Exactly solvable pieces for the spin-5/2 Heisenberg model on the trellis lattice, J = (1, −1, 1/2)

Spins 5/2 sit on the infinite trellis lattice (3³.4²). Its 2D cell has two sites (A1, A2), and A1(1,0) is A1 shifted by (1,0) cells. Each cell's five bonds form three symmetry classes:
class 1, J₁ = 1: A1–A1(1,0), A2–A2(1,0) (making chains)
class 2, J₂ = −1: A1–A2, A1–A2(1,0) (making chains)
class 3, J₃ = 1/2: A1–A2(0,1) (making dimers)
H = Σ J Sᵢ·Sⱼ counts each bond once, with ħ = 1. Bound the ground-state energy per site, e.

Decimal bounds are rounded outwards (lower ones down, upper ones up). Gaps and percentages come from the printed numbers.

Let cₖ be the mean of ⟨S·S⟩ over class k. The classes have 1, 1 and 1/2 bonds per site, so e = c₁ − c₂ + (1/4)c₃. An operator inequality on a small piece, averaged over its symmetry copies, constrains c₁, c₂ and c₃ in any state. Minimizing e under such constraints gives a lower bound. A piece's sites are numbered as listed, and a sum of spins shares its letter with its quantum number.

Single bonds allow −35/4 ≤ c₁, c₂, c₃ ≤ 25/4, so e ≥ −275/16, with the optimum c = (−35/4, 25/4, −35/4).

Stars.
(a) On the two-arm star {A1, A1(1,0), A1(−1,0)}, K = S₂+S₃ and T = S₁+K give S₁·K = (1/2)T(T+1) − (1/2)K(K+1) − 35/8, with minimum −15 at (K, T) = (5, 5/2) (next −25/2 at (4, 3/2), then −23/2 at (5, 7/2)). Its two bonds of class 1 give 2c₁ ≥ −15, which the last optimum's −35/2 violates.
(b) On the three-arm star {A1, A1(1,0), A1(−1,0), A2(0,1)}, K = S₂+S₃+S₄ and T = S₁+K give S₁·K = (1/2)T(T+1) − (1/2)K(K+1) − 35/8, with minimum −85/4 at (K, T) = (15/2, 5) (next −75/4 at (13/2, 4), then −65/4 at (11/2, 3)). Its bonds 1–2, 1–3 (class 1) and 1–4 (class 3) give 2c₁ + c₃ ≥ −85/4, which the last optimum's −105/4 violates.
By c₂ ≤ 25/4, (a) and (b), e = (−c₂) + (1/4)(2c₁) + (1/4)(2c₁ + c₃) ≥ −25/4 − 15/4 − 85/16 = −245/16, now at c = (−15/2, 25/4, −25/4).

Simplices gain nothing, as c = (−15/2, 25/4, −25/4) still satisfies the one inequality kept for these pieces: c₁ + 2c₂ ≥ −51/4, from equal weights on the triangle {A1, A2, A2(1,0)}.

Complete multipartite pieces.
(c) On the square {A1, A2(1,1), A1(1,0), A2(0,1)} (opposite corners first), K = S₁+S₂, L = S₃+S₄ and T = K+L give K·L = (1/2)T(T+1) − (1/2)L(L+1) − (1/2)K(K+1), with minimum −30 at (K, L, T) = (5, 5, 0) (next −29 at (5, 5, 1)). Its bonds 1–3, 2–4 (class 1) and 1–4, 2–3 (class 3) give 2c₁ + 2c₃ ≥ −30, which the last optimum's −55/2 satisfies.
They gain nothing, as c = (−15/2, 25/4, −25/4) still satisfies both inequalities kept for these pieces. The other is 2c₁ + 2c₂ ≥ −30, from equal weights on the square {A1, A2, A1(−1,0), A2(1,0)} (opposite corners first).

Pieces with weighted inner bonds.
(d) On the triangle {A1, A2, A2(1,0)}, K = S₂+S₃ and T = S₁+K give −4S₁·K + 5S₂·S₃ = −2T(T+1) + (9/2)K(K+1) − 105/4, with minimum −195/4 at (K, T) = (1, 7/2) and (2, 9/2) (next −175/4 at (0, 5/2) and (3, 11/2), then −139/4 at (1, 5/2)). Its bonds 2–3 (class 1) and 1–2, 1–3 (class 2), counted with their weights, give 5c₁ − 8c₂ ≥ −195/4, which the last optimum's −175/2 violates.
By c₃ ≥ −35/4, (b) and (d), e = (1/16)c₃ + (3/16)(2c₁ + c₃) + (1/8)(5c₁ − 8c₂) ≥ −35/64 − 255/64 − 195/32 = −85/8, now at c = (−25/4, 35/16, −35/4).

Trial states give upper bounds.
Point the spins in a plane, with A1 at 0°, A2 at 75°, and turn them by 210° and 105° per cell along the two axes. Then c₁ = (25/4)cos 150°, c₂ = (25/4)cos 75° and c₃ = (25/4)cos 180°, so e ≤ −8.5927.
Put A2 down and A1 up, reversing with each step along the first axis. Then 2 of 2, 1 of 2 and 1 of 1 bonds are antiparallel, so c = (−25/4, 0, −25/4) and e ≤ −125/16 = −7.8125.
On each antiparallel bond of class 1 or 3, with i up and j down, now apply exp(−2iθ SˣᵢSʸⱼ), and write s = sin θ, u = cos θ. These gates commute, and a partner of spin S shortens a site's mean spin by u^(2S). Summing 2S over a site's partners gives m = 15. With g = uᵐ⁻¹, a gated bond's ⟨S·S⟩ is multiplied by gᵢgⱼ + s(gᵢ + gⱼ), and any other's by u^(2S) for each partner that its ends don't share:
  c₁ = −(25/4)u²⁸ − (25/2)su¹⁴
  c₂ = 0
  c₃ = −(25/4)u²⁸ − (25/2)su¹⁴
At s = 0.07, c ≈ (−6.68007, 0, −6.68007) and e ≤ −8.3500.

Each row keeps the pieces above it, except in the last column. Gaps run from the exact fractions above to the −8.5927 of the coplanar state, relative to its magnitude.
pieces added | inequalities kept for these pieces (the strongest for each left side) | e ≥ | gap | e ≥ from these and single bonds
single bonds | 6 | −17.1875 | 100% | −17.1875
stars | 13 | −15.3125 | 78% | −15.3125
simplices | 1 | −15.3125 | 78% | −17.1875
complete multipartite pieces | 2 | −15.3125 | 78% | −16.5625
pieces with weighted inner bonds | 146 | −10.6250 | 24% | −11.1875
The last column also rests on:
  5c₁ − 4c₂ ≥ −175/4, from weights 5 (2–3) and −2 (1–2, 1–3) on the triangle {A1, A2, A2(1,0)}
  for complete multipartite pieces, e = (3/4)c₁ + (−c₂) + (1/8)(2c₁ + 2c₃) ≥ −105/16 − 25/4 − 15/4 = −265/16
  for pieces with weighted inner bonds, e = (1/4)c₃ + (3/20)(5c₁ − 4c₂) + (1/20)(5c₁ − 8c₂) ≥ −35/16 − 105/16 − 39/16 = −179/16
Of the inequalities kept in all rows together, 155 aren't printed above, as no bound in the table needs them.

So −10.6250 ≤ e ≤ −8.5927. The coplanar state, with c ≈ (−5.41266, 1.61762, −6.25), leaves slack 2.5000 in c₃ ≥ −35/4, 4.1747 in (b) and 8.7457 in (d). Multiplied by 1/16, 3/16 and 1/8, that is 7.7%, 38.5% and 53.8% of the gap of 2.0323. With e ≤ −8.5927, single bonds and the lettered inequalities force −7.500 ≤ c₁ ≤ −0.830; −0.470 ≤ c₂ ≤ 5.575; c₃ ≤ 1.255.

Varying J₃ alone needs no new inequality. The bound is then a broken line:
J₃ | optimal c | e ≥
0 to 3/8 | (−15/2, 45/32, −25/4) | −285/32 − (25/8)J₃
3/8 to 2 | (−25/4, 35/16, −35/4) | −135/16 − (35/8)J₃